First hole band in a continuum model of alternately twisted trilayer MoTe₂ at 2.5°, with a 20 meV bias

Take a moiré period of 8.1 nm and a mass of 0.6 mₑ, rounded so that a wave p = (h, j), in reciprocal vectors 60° apart, costs 51|p|² = 51(h² + hj + j²) meV. Summing over g = (1, 0), (−1, 1), (0, −1), and with illustrative couplings, one valley's holes see −10 Σ cos(g·r + 108°) + 10 in layer 1, −20 Σ cos(g·r − 108°) in layer 2 and −10 Σ cos(g·r + 108°) − 10 in layer 3. Tunnelling out of layer 2 multiplies by −18 Σ exp(iq·r), over q = (−1/3, −1/3), (2/3, −1/3), (−1/3, 2/3). Bloch vector k has p = k + G + K in layers 1 and 3 and k + G − K in layer 2, with K = (1/3, 1/3). G is any reciprocal vector. With bands E₁(k) ≤ E₂(k) ≤ …, bound the first one's width W and the gap Δ = min E₂ − max E₁, and test whether the band is topological.

Bounds not marked as approximate are rounded outwards (lower ones down, upper ones up), scaled squared distances up and margins down. Percentages and bounds on W and Δ come from the printed numbers.

The potential is at least −58.7 and the tunnelling at most 76.4 in norm, so H ≥ 51|p|² − 135.1. Using that on the waves beyond a cutoff, in the Schur complement, gives a lower matrix to set against Ritz's. At Γ and ±K, combine each wave with its turns by 120°, which takes (1, 0) to (−1, 1), and by 240°, weighted by 1, ωᵐ and ω²ᵐ, with ω = exp(2πi/3). H conserves this rotation index m, and the waves with |p|² ≤ 1/3 give these small matrices:

k | m | layer: diagonal entry | size of coupling | lowest level ≤ | with more waves
Γ | 0 | 1: 17 + 10 − 10 cos 108° ≈ 30.09; 2: 17 − 20 cos 108° ≈ 23.18; 3: 17 − 10 − 10 cos 108° ≈ 10.09 | 36, 36 | −30.33 | [−34.99, −34.98]
Γ | 1 | 1: 17 + 10 − 10 cos 228° ≈ 33.69; 2: 17 − 20 cos 228° ≈ 30.38; 3: 17 − 10 − 10 cos 228° ≈ 13.69 | 18, 18 | −1.00 | [−16.29, −16.28]
Γ | 2 | 1: 17 + 10 − 10 cos 348° ≈ 17.219; 2: 17 − 20 cos 348° ≈ −2.563; 3: 17 − 10 − 10 cos 348° ≈ −2.781 | 18, 18 | −24.90 | [−27.63, −27.62]
K | 0 | 1: 17 + 10 − 10 cos 108° ≈ 30.09; 2: 0; 3: 17 − 10 − 10 cos 108° ≈ 10.09 | 18√3, 18√3 | −35.87 | [−41.61, −41.60]
K | 1 | 1: 17 + 10 − 10 cos 348° ≈ 17.22; 3: 17 − 10 − 10 cos 348° ≈ −2.78 | 0 | −2.78 | [−15.75, −15.74]
K | 2 | 1: 17 + 10 − 10 cos 228° ≈ 33.691; 3: 17 − 10 − 10 cos 228° ≈ 13.691 | 0 | 13.70 | [−10.46, −10.45]
−K | 0 | 1: 10; 2: 17 − 20 cos 108° ≈ 23.18; 3: −10 | 18√3, 18√3 | −35.77 | [−40.71, −40.70]
−K | 1 | 2: 17 − 20 cos 348° ≈ −2.56 | – | −2.56 | [−22.62, −22.61]
−K | 2 | 2: 17 − 20 cos 228° ≈ 30.383 | – | 30.39 | [−7.01, −7.00]

In the whole zone |k| ≤ 1/√3, and one lower matrix serves for all levels below −14 if the omitted waves lie higher:

waves | omitted waves at least | upper − lower for E₁ and E₂ at the corners
36 | 51(√(13/3) − 1/√3)² − 135.1 ≈ −20 | no bound
63 | 51(√(19/3) − 1/√3)² − 135.1 ≈ 57 | up to about 0.053
108 | 51(√(31/3) − 1/√3)² − 135.1 ≈ 220 | up to about 0.00015

The rotations and a mirror with complex conjugation leave 1/6 of the zone, a triangle with corners Γ = (0, 0), K′ = (2/3, −1/3) and K = (1/3, 1/3) (K′ is equivalent to −K). Cut it into cells, and let μ ≤ E₁ be the lower matrix's least eigenvalue. For any point c, μ − 51|k − c|² is concave in k, so its least value at the corners bounds the whole cell. With rounded entries, four triangles give E₁ ≥ −43.76:

corners | μ there | c | 51 × squared distance to c | least difference
Γ, (1/3, −1/6), (1/6, 1/6) | −34.99, −38.99, −39.45 | (0.24, 0.02) | 3.21, 1.34, 0.83 | −40.33
(1/6, 1/6), (1/3, −1/6), K | −39.45, −38.99, −41.61 | (0.33, 0.13) | 1.13, 4.44, 2.15 | −43.76
(1/3, −1/6), (1/2, 0), K | −38.99, −40.69, −41.61 | (0.33, 0.13) | 4.44, 1.21, 2.15 | −43.76
(1/3, −1/6), K′, (1/2, 0) | −38.99, −40.71, −40.69 | (0.57, −0.17) | 2.82, 1.04, 1.12 | −41.81

From above, freeze each cell's lowest state at its centre. Its energy is convex in k, so the corners prove E₁ ≤ −33.31:

corners | frozen state's energy there
Γ, (1/6, −1/12), (1/6, 1/6) | −33.31, −35.58, −37.74
(1/6, −1/12), (1/3, −1/6), (1/6, 1/6) | −36.01, −37.80, −37.06
(1/6, 1/6), (1/3, −1/6), K | −39.05, −34.67, −39.63
(1/3, −1/6), K′, K | −37.42, −37.22, −35.07

E₂ is bounded from below like E₁, after adding to the lower matrix a large multiple of the projector on the centre's lowest state, which has rank one. Conversely, E₁ ≤ −41.6080 at K, E₁ ≥ −34.9898 at Γ and E₂ ≤ −27.6255 at Γ, so Δ ≤ 7.3643 and W ≥ 6.6182. The slack is the distance to that, as a share of it. Now bisect the worst cell repeatedly, each half keeping its parent's bound if that is better. Here the corner values and distances aren't rounded.

triangles, at most | min E₁ ≥ | max E₁ ≤ | min E₂ ≥ | W ≤ | slack | time
4 | −43.62 | −33.31 | −28.68 | 10.31 | 56% | 0.3 s
16 | −41.634 | −34.985 | −27.627 | 6.649 | 0.47% | 1.3 s
64 | −41.6082 | −34.9851 | −27.6261 | 6.6231 | 0.074% | 2.8 s

So 6.6182 ≤ W ≤ 6.6231 and 7.3590 ≤ Δ ≤ 7.3643 meV. The band is isolated, with Δ/W ≥ 1.1, and has m = 0, 0 and 0 at Γ, K and −K. Up to sign, their sum is the Chern number modulo 3, so that is a multiple of 3, perhaps zero.

As the bias (half of which is added to layer 1, and half taken from the last layer) varies from its 20 meV, these are the lowest state's m and the least margin by which it lies below the next:

bias | Γ | K | −K
0 | 0, by 7.3 | 0, by 28 | 0, by 16
5 | 0, by 7.3 | 0, by 28 | 0, by 16
15 | 0, by 7.3 | 0, by 27 | 0, by 17
40 | 0, by 6.9 | 0, by 20 | 0, by 21
80 | 0, by 3.8 | 0, by 10 | 0, by 31